Enclosing the natural occupation numbers of dichlorocarbene

Dichlorocarbene, CCl₂, lies in the yz plane, with z pointing from C along the bisector of its two equal bonds. It has C–Cl = 1.74 Å and ∠ClCCl = 109°. Ĥ is the Coulomb Hamiltonian of 16 electrons (24 more are frozen) in 11 orbitals: 5b₂² 7a₁² 6b₂² 8a₁² 2b₁² 2a₂² 7b₂² 9a₁² of Hartree–Fock (RHF) in cc-pVDZ, and the 3 virtual combinations closest to the STO-3G space. Its rounded integrals define a finite-basis problem, not the continuum one. Energies are in mEh, with totals counted from E(RHF) = −956.763 Eh. The Fock levels are 5b₂ −1128 (90% on Cl), 7a₁ −809 (61% on Cl), 6b₂ −613 (73% on Cl), 8a₁ −580 (74% on Cl), 2b₁ −552 (85% on Cl), 2a₂ −485 (100% on Cl), 7b₂ −470 (100% on Cl), 9a₁ −406 (54% on C), 3b₁ 102 (85% on C), 10a₁ 284 (54% on C) and 8b₂ 343 (62% on C). Percentages are uncertified weights of orbitals on sets of like atoms and, below, of vectors in excitations i → a of the RHF determinant (only the largest are listed).

ψ is the lowest of 2351 ¹A₁ states (in C₂v), and n₁ ≥ … ≥ n₁₁ are the eigenvalues of its spin-summed one-electron density matrix. Given sharp floors L under its energy and β under the next level, bound them from the energies E and occupations of trial states φ: the normalized Møller–Plesset wavefunctions through a given order. Bounds are rounded outwards. Widths are taken from the printed bounds; other table entries, intermediate steps and diagnostics use unrounded values.

As an exception, sums of occupations come from their rounded bounds. The margin (±) from Weyl's inequality is rounded up.

The second ¹A₁ level (53% 2b₁ → 3b₁), rounded down, is β = 236. A verified Cholesky factorization of Ĥ − β plus a rank-one term proves that only ψ lies below it (this step needs the whole matrix, and is not timed below). A converged Temple bound gives L ≈ −70.889. By Eckart, the angle between φ and ψ has sin²θ ≤ (E − L)/(β − L). Half of any orbital's occupation is a probability, sin²α, and no measurement separates two states by more than their angle, so α moves by at most θ. By min–max this holds for each n_k.

Order 2 lies 3.6128 above L, so θ ≤ arcsin √(3.6128/306.889) ≈ 0.1088. Its n₉ = 0.0353 has α = 0.1332, so ψ's lies between 2 sin²(0.1332 − θ) and 2 sin²(0.1332 + θ), in [0.001, 0.115]. Its n₈ = 1.9703 has α = 1.4487, so ψ's lies between 2 sin²(1.4487 − θ) and 2 sin²(1.4487 + θ), in [1.895, 2]. Weyl's inequality with the trace distance gives only n₉ = 0.0353 ± 0.218, which does not even prove it positive. The last column divides by the uncertified true n₉ = 0.0652.
φ | dimension | ms to find φ | E − L | θ ≤ | true θ (uncertified) | n₈ of φ | of ψ | n₉ of φ | of ψ | width/n₉
RHF | 1 | <0.1 | 70.9 | 0.502 | 0.27 | 2 | [1.537, 2] | 0 | [0, 0.463] | 7.1
order 1 | 94 | 8 | 12.9 | 0.207 | 0.14 | 1.9830 | [1.826, 2] | 0.0226 | [0, 0.190] | 2.9
order 2 | 1269 | 16 | 3.61 | 0.109 | 0.077 | 1.9703 | [1.895, 2] | 0.0353 | [0.001, 0.115] | 1.7
order 3 | 2351 | 24 | 1.29 | 0.0650 | 0.047 | 1.9607 | [1.916, 1.989] | 0.0490 | [0.016, 0.098] | 1.3
order 4 | 2351 | 30 | 0.544 | 0.0422 | 0.027 | 1.9550 | [1.926, 1.977] | 0.0542 | [0.030, 0.085] | 0.84
order 6 | 2351 | 44 | 0.179 | 0.0242 | 0.011 | 1.9491 | [1.932, 1.964] | 0.0612 | [0.045, 0.079] | 0.52
order 8 | 2351 | 57 | 0.144 | 0.0217 | 0.0060 | 1.9468 | [1.932, 1.960] | 0.0637 | [0.049, 0.080] | 0.48

With order 8's θ ≤ 0.0217:
occupation | φ's natural orbital | in φ | α | in ψ
n₁ | 94% 5b₂ | 1.9995 | 1.5556 | [1.9972, 2]
n₂ | 79% 8a₁ | 1.9986 | 1.5447 | [1.9954, 2]
n₃ | 92% 7b₂ | 1.9985 | 1.5432 | [1.9951, 2]
n₄ | 100% 2a₂ | 1.9909 | 1.5034 | [1.984, 1.996]
n₅ | 95% 7a₁ | 1.9826 | 1.4774 | [1.973, 1.990]
n₆ | 100% 2b₁ | 1.9798 | 1.4701 | [1.970, 1.988]
n₇ | 86% 6b₂ | 1.9697 | 1.4474 | [1.958, 1.980]
n₈ | 79% 9a₁ | 1.9468 | 1.4070 | [1.932, 1.960]
n₉ | 100% 3b₁ | 0.0637 | 0.1794 | [0.049, 0.080]
n₁₀ | 100% 8b₂ | 0.0366 | 0.1357 | [0.025, 0.050]
n₁₁ | 100% 10a₁ | 0.0331 | 0.1291 | [0.022, 0.046]

The weak occupations, from n₉ on, add up to [0.096, 0.176], while 16 less the others gives [0.08, 0.20]. Between 0.02 and 1.98, a common rule for choosing active orbitals, lie n₈ to n₁₁, and n₅, n₆ and n₇ remain undecided. Lowering L by 0.1 would widen n₉ to [0.045, 0.085], by 1 to [0.027, 0.114] and by 10 to [0, 0.248].

Varying C–Cl, with new orbitals, order 8 gives:
C–Cl | E − L | β − L | θ ≤ | n₈ of φ | of ψ | n₉ of φ | of ψ
1.50 Å | 0.00342 | 347 | 0.00314 | 1.9687 (9a₁) | [1.9670, 1.9703] | 0.0478 (3b₁) | [0.0458, 0.0497]
1.74 Å | 0.144 | 307 | 0.0217 | 1.9468 (9a₁) | [1.932, 1.960] | 0.0637 (3b₁) | [0.049, 0.080]
2.00 Å | 33.4 | 202 | 0.419 | 1.9165 (9a₁) | [1.316, 2] | 0.0818 (3b₁) | [0, 0.680]
2.30 Å | – | – | no bound | – | – | – | –
2.80 Å | – | – | no bound | – | – | – | –